The 6gδ level of NeH¹⁰⁺ at R = 2 bohr

An electron in ℝ³ has H = −½Δ − 10/r_A − 1/r_B in atomic units, with A and B fixed 2 apart. In ξ = (r_A+r_B)/2 and η = (r_B−r_A)/2, 6gδ has axial angular momentum m = 2, one node in ξ and 2 nodes in η. We enclose the 6gδ eigenvalue E.

Bounds are rounded outwards (lower ones down, upper ones up). Gaps and percentages come from the printed numbers, unless stated otherwise.

At R = 0 the level is the 6g state of charge 11, at −121/72. 4dδ, 5fδ and 6gδ never cross, so at large R they end at −25/8 (n = 4 on A), −2 (n = 5 on A) and −25/18 (n = 6 on A), 6gδ with parabolic numbers n₁ = 1, n₂ = 2.

With E = −(1/2)p², 2r_Ar_B(H−E) splits into
X = −∂(ξ²−1)∂ + 4/(ξ²−1) + p²(ξ²−1) − 22ξ on ξ > 1 and Y = −∂(1−η²)∂ + 4/(1−η²) + p²(1−η²) − 18η on |η| < 1.
Let α be X's second eigenvalue, and β Y's third. Both grow with p, and they cancel at the p of 6gδ. So any p and λ with α ≥ λ ≥ −β prove E ≥ −(1/2)p², and the reverse inequalities prove the reverse.

For a lower bound take p = 1.85 and λ = −22.3, and put ν = 22/2p = 220/37 and x = 3.7(ξ−1). Expand in Laguerre functions, f = x e^(−x/2) Σ cₖLₖ⁽²⁾(x), whose squared norms go as the binomials C(k+2,2). X is the diagonal 7.4(k+3/2) − ν(ν−1) − 22, plus D†D with D = x d/dx + x/2 − 183/37, minus 7.4/(x+7.4). D†D is a sum of squares that link neighbouring k. The last term is −1 plus more squares, since f²x/(x+7.4) is the minimum of (f−d)² + xd²/7.4 over a second series d with coefficients dₖ. Dropping the squares that reach k ≥ 4 can only lower X + 22.3. It leaves a diagonal tail ≥ 10.5 and this form, exact in the proof and rounded here:
−19.01c₀² − 34.82c₁² − 25.25c₂² + 31.92c₃² + (3.946c₀ + 3c₁)² + 3(2.946c₁ + 4c₂)² + 6(1.946c₂ + 5c₃)² + (c₀ − d₀)² + 3(c₁ − d₁)² + 6(c₂ − d₂)² + 10(c₃ − d₃)² + 0.4054(d₀ − d₁)² + 1.622(d₁ − d₂)² + 4.054(d₂ − d₃)².
Gaussian elimination, here and below on the exact form, gives the pivots 1.41 (d₀), −3.15 (c₀), 4.94 (d₁), 44.3 (c₁), 11.1 (d₂), 21.1 (c₂), 12.4 (d₃), 28.3 (c₃). Each negative one counts an eigenvalue under λ, and with one negative pivot, α ≥ −22.3.

On series Σ (2l+1)uₗPₗ⁽²⁾(η) of associated Legendre functions, Y − 22.3 has the form Σ C(l+2,4)[(2l+1)(l²+l−40.3)uₗ² + 18(l+3)(uₗ−uₗ₊₁)² + 3.4225(l+3)(l+4)(uₗ−uₗ₊₂)²/(2l+3)]. Dropping the squares that reach l ≥ 8 leaves a tail ≥ 31.7 and this symmetric 6×6 band matrix:
l | diagonal | to l+1 | to l+2 | pivot
2 | −66.83 | −90 | −14.67 | −66.8
3 | −280.6 | −540 | −79.86 | −159
4 | −34.48 | −1890 | −261.4 | 1666
5 | 3708 | −5040 | −663.4 | 2154
6 | 18188 | −11340 | – | 5131
7 | 41676 | – | – | 8681
With 2 negative pivots, β ≥ 22.3 and E ≥ −(1/2)(1.85)² ≥ −1.712.

For an upper bound keep every square, but set the coefficients with k ≥ 4 or l ≥ 8 to zero, which can only raise α and β. At p = 1.83, λ = −22.65 and ν = 1100/183, X + 22.65 gives
−19.49c₀² − 36.51c₁² − 29.10c₂² + 24.70c₃² + (4.011c₀ + 3c₁)² + 3(3.011c₁ + 4c₂)² + 6(2.011c₂ + 5c₃)² + 10(1.011c₃)² + (c₀ − d₀)² + 3(c₁ − d₁)² + 6(c₂ − d₂)² + 10(c₃ − d₃)² + 0.4098(d₀ − d₁)² + 1.639(d₁ − d₂)² + 4.098(d₂ − d₃)² + 8.197d₃²,
with pivots 1.41 (d₀), −3.11 (c₀), 4.96 (d₁), 45.8 (c₁), 11.2 (d₂), 18.5 (c₂), 20.6 (d₃), −2.93 (c₃), so α < −22.65. Y − 22.65 gives Σ C(l+2,4)[(2l+1)(l²+l−40.65)uₗ² + 18(l+3)(uₗ−uₗ₊₁)² + 3.3489(l+3)(l+4)(uₗ−uₗ₊₂)²/(2l+3)]:
l | diagonal | to l+1 | to l+2 | pivot
2 | −68.90 | −90 | −14.35 | −68.9
3 | −294.6 | −540 | −78.14 | −177
4 | −87.66 | −1890 | −255.7 | 1450
5 | 3557 | −5040 | −649.2 | 1691
6 | 19271 | −11340 | – | 2411
7 | 66411 | – | – | −8168
With 3 negative pivots, β < 22.65 and E < −1.674.

Keeping N Laguerre and L Legendre terms, and tuning p, gives these bounds on E. The spreads are the distances between the two bounds on α, and on β, at the true p.
N | L | α spread | β spread | lower | upper | gap/(−E) | time
0 | 0 | – | – | −4.64 | none | – | 6 ms
3 | 4 | 1 | 5 | −1.94 | −1.53 | 24% | 8 ms
4 | 6 | 0.06 | 0.3 | −1.695 | −1.676 | 1.1% | 8 ms
5 | 8 | 3×10⁻⁹ | 0.0006 | −1.679678 | −1.679641 | 0.0022% | 8 ms
5 | 10 | 3×10⁻⁹ | 4×10⁻⁷ | −1.679643125 | −1.679643103 | 1.3×10⁻⁶% | 7 ms
The first row, with no squares, solves 10p + 11/p − 121/p² = 21. With long cuts but one whole group of squares omitted, the bound is −3.30 without 18(1−η) (96% too low), −2.24 without D†D (33% too low), −1.83 without p²(1−η²) (9.0% too low) and −1.702 without the differences of the dₖ (1.3% too low).

Uncertified, the eigenfunctions of X and Y for 6gδ have ⟨ξ⟩ = 2.745, ⟨ξ²⟩ = 9.378, ⟨η⟩ = −0.016 and ⟨η²⟩ = 0.329. So ⟨1/r_A⟩ = (2.745 − 0.016)/(9.378 − 0.329) = 0.302, ⟨1/r_B⟩ = (2.745 + 0.016)/(9.378 − 0.329) = 0.305. Their unrounded values give ⟨−½Δ⟩ = 1.64 and, by the virial theorem, dE/dR = 0.019.

Going through the components of 6g, cuts that reach a gap of 0.01% before rounding give:
level | ξ, η nodes | p | N | L | E
6gσ | 1, 4 | 1.9 | 6 | 10 | [−1.7833, −1.7831]
6gπ | 1, 3 | 1.9 | 5 | 9 | [−1.7239, −1.7237]
6gδ | 1, 2 | 1.8 | 5 | 8 | [−1.6797, −1.6796]
6gφ | 1, 1 | 1.8 | 5 | 7 | [−1.6478, −1.6477]
6gγ | 1, 0 | 1.8 | 4 | 6 | [−1.6239, −1.6238]
This proves 6gσ < 6gπ < 6gδ < 6gφ < 6gγ.